Energy bounds for the spin-½ XX chain with Fibonacci bonds

An infinite chain has spins Sₙ of length ½ (ħ = 1). A bond of type A adds SˣₙSˣₙ₊₁ + SʸₙSʸₙ₊₁ to H, and one of type B adds 0.75 (SˣₙSˣₙ₊₁ + SʸₙSʸₙ₊₁). The letters are those of the infinite word that A → AB, B → A generates. Bound the ground-state energy per site, e.

Bounds are rounded outwards (lower ones down, upper ones up). Gaps come from the printed bounds.

The word begins ABAABABAABAABABAABABAABA. The letter counts transform by [[1, 1], [1, 0]], with leading eigenvalue (1 + √5)/2, so A and B have frequencies (−1 + √5)/2 and (3 − √5)/2. Counting longer words in the substituted ones gives theirs likewise. Share each term equally among the windows of three spins that hold it. H is the sum of the windows' operators, so e is at least the mean of their lowest levels.

bonds | frequency | operator | lowest level
AA | −2 + √5 | 0.5 (Sˣ₁Sˣ₂ + Sʸ₁Sʸ₂) + 0.5 (Sˣ₂Sˣ₃ + Sʸ₂Sʸ₃) | −√2/4 ≈ −0.35355
AB | (3 − √5)/2 | 0.5 (Sˣ₁Sˣ₂ + Sʸ₁Sʸ₂) + 0.375 (Sˣ₂Sˣ₃ + Sʸ₂Sʸ₃) | −0.3125
BA | (3 − √5)/2 | 0.375 (Sˣ₁Sˣ₂ + Sʸ₁Sʸ₂) + 0.5 (Sˣ₂Sˣ₃ + Sʸ₂Sʸ₃) | −0.3125

So e ≥ −0.3222.

On five spins equal shares give −0.3113. Shares may depend on the word, if they still add up along the chain. These optimized and rounded ones do better:

bonds | frequency | operator | lowest level
AABA | −2 + √5 | 0.2 (Sˣ₁Sˣ₂ + Sʸ₁Sʸ₂) + 0.35 (Sˣ₂Sˣ₃ + Sʸ₂Sʸ₃) + 0.25 (Sˣ₃Sˣ₄ + Sʸ₃Sʸ₄) + 0.15 (Sˣ₄Sˣ₅ + Sʸ₄Sʸ₅) | −0.3180
ABAA | −2 + √5 | 0.15 (Sˣ₁Sˣ₂ + Sʸ₁Sʸ₂) + 0.3 (Sˣ₂Sˣ₃ + Sʸ₂Sʸ₃) + 0.35 (Sˣ₃Sˣ₄ + Sʸ₃Sʸ₄) + 0.2 (Sˣ₄Sˣ₅ + Sʸ₄Sʸ₅) | −0.3337
ABAB | (7 − 3√5)/2 | 0.15 (Sˣ₁Sˣ₂ + Sʸ₁Sʸ₂) + 0.25 (Sˣ₂Sˣ₃ + Sʸ₂Sʸ₃) + 0.35 (Sˣ₃Sˣ₄ + Sʸ₃Sʸ₄) + 0.15 (Sˣ₄Sˣ₅ + Sʸ₄Sʸ₅) | −(3 + √83)/40 ≈ −0.3028
BAAB | −2 + √5 | 0.1 (Sˣ₁Sˣ₂ + Sʸ₁Sʸ₂) + 0.3 (Sˣ₂Sˣ₃ + Sʸ₂Sʸ₃) + 0.3 (Sˣ₃Sˣ₄ + Sʸ₃Sʸ₄) + 0.1 (Sˣ₄Sˣ₅ + Sʸ₄Sʸ₅) | −(1 + √19)/20 ≈ −0.2679
BABA | (7 − 3√5)/2 | 0.15 (Sˣ₁Sˣ₂ + Sʸ₁Sʸ₂) + 0.35 (Sˣ₂Sˣ₃ + Sʸ₂Sʸ₃) + 0.2 (Sˣ₃Sˣ₄ + Sʸ₃Sʸ₄) + 0.15 (Sˣ₄Sˣ₅ + Sʸ₄Sʸ₅) | −(3 + √74)/40 ≈ −0.2901

So e ≥ −0.3036.

From above, cut the chain into blocks in symmetrized ground states, so that cut bonds average to zero. For example, open blocks have ground energies −0.500 for A, −0.375 for B, −1.008 for AAB, −1.068 for ABA and −0.901 for BAB. Optimized cuts give e ≤ −0.227 for blocks of up to 2 spins, −0.255 for 4, −0.266 for 6, −0.276 for 8, −0.277 for 10, −0.278 for 12 and −0.280 for 14. With up to six, the main blocks are AABAA (21% of the spins), ABAAB (20%) and AABA (17%). After 15 substitutions A and B become blocks of 1597 and 987 spins that tile the chain with the frequencies of A and B. On them, matrix-product states of bond dimension 16 have energies of at most −462.93 and −285.96, so the mean energy over the mean length gives e ≤ −0.2898.

In the optimized lower bounds below, each window may pass to the next any operator on their common spins, which can beat the shares printed above. A gap is the distance to −0.2898, as a fraction of |e| ≈ 0.2898.

spins | words | equal shares | gap | optimized | gap | time
3 | 3 | −0.3222 | 11% | −0.3222 | 11% | 0.1 s
4 | 4 | −0.339 | 17% | −0.321 | 11% | 0.3 s
5 | 5 | −0.3113 | 7.4% | −0.3034 | 4.7% | 0.5 s
6 | 6 | −0.318 | 9.7% | −0.303 | 4.6% | 1 s
7 | 7 | −0.306 | 5.6% | −0.2971 | 2.5% | 12 s

Hence −0.2971 ≤ e ≤ −0.2898. The lower bound comes from the optimized windows of seven spins in this table, by a separate certificate that is not printed.